Weighted Anderson clusters for the spin-(½, ½, 1) Heisenberg period-three chain

Each cell n ∈ ℤ has spins aₙ, bₙ and cₙ of lengths ½, ½ and 1 (ħ = 1), and

H = Σₙ [aₙ·bₙ + 0.25 bₙ·cₙ + 1.5 cₙ·aₙ₊₁].

Bound the ground-state energy per cell, e, by sharing each coupling among its copies in a finite cluster, equally and then optimally.

Gaps and percentage ranges come from the printed, rounded bounds, and the ranges are rounded outwards (lower ends down, upper ends up).

If the translates of K add up to H, then e is at least K's lowest level. All bounds are verified and rounded outwards. On the consecutive sites b₁, c₁, a₂, b₂ (written b₁…b₂), equal shares give

K = a₂·b₂ + (1/4) b₁·c₁ + (3/2) c₁·a₂.

For total spin ½, with b₁ + c₁ and b₁ + c₁ + a₂ of lengths (½, 0), (½, 1) or (3/2, 1), the matrix is [[−7/4, √3/4, 0], [√3/4, −1/4, √2/2], [0, √2/2, −7/8]]. The sectors of K begin at −1.9094 for total spin ½ (3 multiplets), −1.600 for 3/2 (3) and 1.125 for 5/2 (1). The lowest is a root of 32λ³ + 92λ² + 48λ − 21. So e ≥ −1.910.

On a₁…b₂, equal shares give

K = (1/2) (a₁·b₁ + a₂·b₂) + (1/4) b₁·c₁ + (3/2) c₁·a₂.

The sectors of K begin at −1.835 for total spin 0 (3 multiplets), −1.996 for 1 (6), −1.359 for 2 (4) and 1.125 for 3 (1). So e ≥ −1.996.

The lowest multiplet has ⟨a₁·b₁⟩ = −0.65 and ⟨a₂·b₂⟩ = −0.19. To first order, moving part of a positive coupling to a copy with a higher mean raises the level. Optimizing and rounding gives

K = 0.1 a₁·b₁ + 0.9 a₂·b₂ + 0.25 b₁·c₁ + 1.5 c₁·a₂.

The sectors of K begin at −1.859 for total spin 0, −1.895 for 1, −1.547 for 2 and 1.125 for 3. So e ≥ −1.895.

Matrix-product states of bond dimension χ give e ≤ −1.830 (χ = 2), −1.858 (χ = 4), −1.8708 (χ = 8) and −1.8709 (χ = 16 to 48). For 11 of the 23 clusters tried, picked by their results, the table has the lower bound with equal shares, that level's total spin, and the bound with optimized shares. A gap is the distance to −1.8709 as a fraction of |e| ≈ 1.8709.

cluster | spins | states | equal shares | total spin | gap | optimized | gap | time
b₁…b₂ | 4 | 24 | −1.910 | ½ | 2.1% | −1.910 | 2.1% | 0.01 s
b₁…c₂ | 5 | 72 | −1.896 | ½ | 1.3% | −1.894 | 1.2% | 0.02 s
c₁…b₃ | 6 | 144 | −1.898 | 0 | 1.4% | −1.894 | 1.2% | 0.03 s
c₁…c₃ | 7 | 432 | −1.882 | 1 | 0.59% | −1.8781 | 0.38% | 0.06 s
b₁…c₃ | 8 | 864 | −1.887 | ½ | 0.86% | −1.8772 | 0.34% | 0.09 s
a₁…c₃ | 9 | 1728 | −1.992 | 1 | 6.5% | −1.8763 | 0.29% | 0.2 s
b₁…a₄ | 9 | 1728 | −1.934 | 0 | 3.4% | −1.8772 | 0.34% | 0.3 s
c₁…b₄ | 9 | 1728 | −1.8772 | 1 | 0.34% | −1.8737 | 0.15% | 0.2 s
b₁…b₄ | 10 | 3456 | −1.885 | ½ | 0.75% | −1.8733 | 0.13% | 0.3 s
b₁…c₄ | 11 | 10368 | −1.883 | ½ | 0.65% | −1.8730 | 0.11% | 0.9 s
c₁…a₅ | 11 | 10368 | −1.905 | ½ | 1.8% | −1.8730 | 0.11% | 1 s

So −1.8730 ≤ e ≤ −1.8709. The lower bound comes from the row b₁…c₄, by a separate certificate that is not printed. The cluster b₁…a₄, which cuts a₁·b₁ on the left and a₄·b₄ on the right, leaves an optimized gap of 0.0063, which is 2.3 times the 0.0028 of c₁…b₄, which cuts b₁·c₁ on the left and b₄·c₄ on the right. On c₁…b₄ optimizing gains 0.0035. With the rest kept equal, reweighting aₙ·bₙ alone recovers 64% of the unrounded gain; bₙ·cₙ alone, 0.7%; cₙ·aₙ₊₁ alone, 44% (separate gains need not add up).

On c₁…a₅, the rounded shares below, listed from left to right, prove e ≥ −1.8740. This cluster's −1.8730 in the table above uses the shares before rounding. At the optimum, some state of the lowest level gives all copies of a term one mean. The means are uncertified.

term | copies' means at equal shares | new shares | common mean at the optimum | trial state
aₙ·bₙ | −0.32, −0.32, −0.31 | 0.27, 0.5, 0.23 | −0.257 | −0.252
bₙ·cₙ | −0.78, −0.80, −0.83 | 0.11, 0.13, 0.01 | −0.842 | −0.847
cₙ·aₙ₊₁ | −0.90, −0.90, −0.90, −1.00 | 0.36, 0.74, 0.4, 0 | −0.937 | −0.938

The classical energy is −1.125, so fluctuations deepen it by 66.3 to 66.5%. Linear spin-wave theory gives −1.8125, above [−1.8730, −1.8709].

With coupling J on cₙ·aₙ₊₁, the cluster a₁…b₂ has these rounded best shares. The upper bounds use χ ≤ 16.

J | equal-share bound | shares of aₙ·bₙ | e ≥ | e ≤
0.375 | −0.965 | 0.4, 0.6 | −0.959 | −0.936
0.75 | −1.279 | 0.25, 0.75 | −1.231 | −1.204
2.25 | −2.736 | 0, 1 | −2.617 | −2.589
3 | −3.481 | 0, 1 | −3.346 | −3.323